How low can the lattice energy of rigid-ion Y₂Ti₂O₇ be, over all crystal structures?

Ions are modelled as classical hard spheres with central point charges: Y³⁺ of radius 0.9 Å, Ti⁴⁺ of radius 0.6 Å and O²⁻ of radius 1.4 Å. Two ions that don't overlap have the energy Z_i Z_j/r, with r in Å, so the unit is e²/(4πε₀ Å), about 14.4 eV. The radii only define a model, which needn't reproduce a real compound. Bound E₀, the infimum of the Ewald energy per formula unit over all periodic arrangements with the composition Y₂Ti₂O₇, at any density and with any cell.

Bounds are rounded outwards (lower ones down, upper ones up), and the separate crystals' energies up. Gaps come from the printed bounds, as does the final percentage saved, which is rounded up.

Onsager spreads each charge over its ion's surface. By Newton's theorem no pair energy changes, and the total with the self-energies Z²/(2R) is a nonnegative field energy. So E₀ ≥ −(18/0.9 + 32/0.6 + 28/1.4)/2 ≈ −(20 + 53.3333 + 20)/2 ≥ −46.7. Shells of like sign may overlap, since that only lowers their repulsion. So the cations' shells can grow by δ if the anions' shrink by δ. The best δ solves 18/(0.9 + δ)² + 32/(0.6 + δ)² = 28/(1.4 − δ)², and δ = 0.51 gives E₀ ≥ −(18/1.41 + 32/1.11 + 28/0.89)/2 ≈ −(12.766 + 28.8288 + 31.4607)/2 ≥ −36.53.

The contact distances are Y–Y 1.8, Y–Ti 1.5, Y–O 2.3, Ti–Ti 1.2, Ti–O 2, O–O 2.8, and the radius ratios are 0.64 and 0.43. Each structure type (or its antitype) below has its free parameters tuned within a range and is shrunk until ions touch. Only the nearest shells are listed.
type | O around Y | O around Ti | touching, to 0.5% | volume (Å³) | E, at most
pyrochlore | 2 at 2.30, 6 at 2.72 | 6 at 2.00, 6 at 3.84 | Y–O, Ti–O, O–O | 150 | −29.54
The first is Fd-3m (origin choice 1) with a = 10.62, Y at (5/8, 5/8, 5/8), Ti at (1/8, 1/8, 1/8), O at (0.19, 0, 0) and (1/2, 1/2, 1/2). Separate crystals, Y₂O₃ (corundum type, −10.88) + 2 TiO₂ (rutile type, −9.53 each), give −29.94, which is lower.
The pyrochlore type lies 6.99 above the better smearing bound. No shells overlap in it, so all of that is field energy.

More generally, replace each pair energy by a smooth h_ij(r) that is no larger beyond contact. If the matrix of Fourier transforms ĥ_ij(k) is positive semidefinite, the sum of h over all pairs and self-pairs is a sum of squares over k, so E₀ ≥ −[2h_YY(0) + 2h_TiTi(0) + 7h_OO(0)]/2. A semidefinite program takes h_ij as a Gaussian-smoothed pair energy plus a polynomial in r² times a Gaussian, and interval arithmetic verifies it. Its dual is the relaxed optimum, a set of neighbour shells (uncertified, and counted only above 0.02 neighbours) that no crystal need have. Gaps are relative to the best lattice energy found.
method | O touching Y | O touching Ti | h_YY(0), h_TiTi(0), h_OO(0) | lower bound | gap | seconds (per Gaussian width)
ionic radii | – | – | 10.000, 26.667, 2.857 | −46.7 | 56% | –
shifted radii | – | – | 6.383, 14.414, 4.494 | −36.53 | 22% | –
degree 3 | 6.19 | 8.91 | 5.197, 11.058, 4.562 | −32.23 | 7.6% | 2.2
degree 7 | 5.52 | 8.07 | 5.006, 10.727, 4.461 | −31.35 | 4.7% | 2.8
degree 15 | 5.55 | 7.9 | 5.028, 10.768, 4.422 | −31.28 | 4.5% | 5.3
degree 23 | 5.55 | 7.9 | 5.029, 10.769, 4.421 | −31.28 | 4.5% | 8.1
So −31.28 ≤ E₀ ≤ −29.94.

nearest shells | relaxed optimum | pyrochlore type
Y around Y | 2.74 at 3.87, 8.14 at 6.05 | 6 at 3.76, 12 at 6.51
Ti around Y | 6.6 at 3.58, 8.7 at 5.75 | 6 at 3.76, 6 at 5.31
O around Y | 5.55 at 2.30, 9.94 at 3.94 | 2 at 2.30, 6 at 2.72
Ti around Ti | 8.89 at 3.28, 0.76 at 3.99 | 6 at 3.76, 12 at 6.51
O around Ti | 7.9 at 2.00, 16.3 at 3.62 | 6 at 2.00, 6 at 3.84
O around O | 12.1 at 2.80, 11.4 at 4.22 | 3.43 at 2.80, 3.43 at 2.85
Without the hard cores between like charges, the bound falls to −32.68, and the optimum has O–O pairs at 2.36.

So forming Y₂Ti₂O₇ from the separate crystals above can save at most 4.5% of their lattice energy.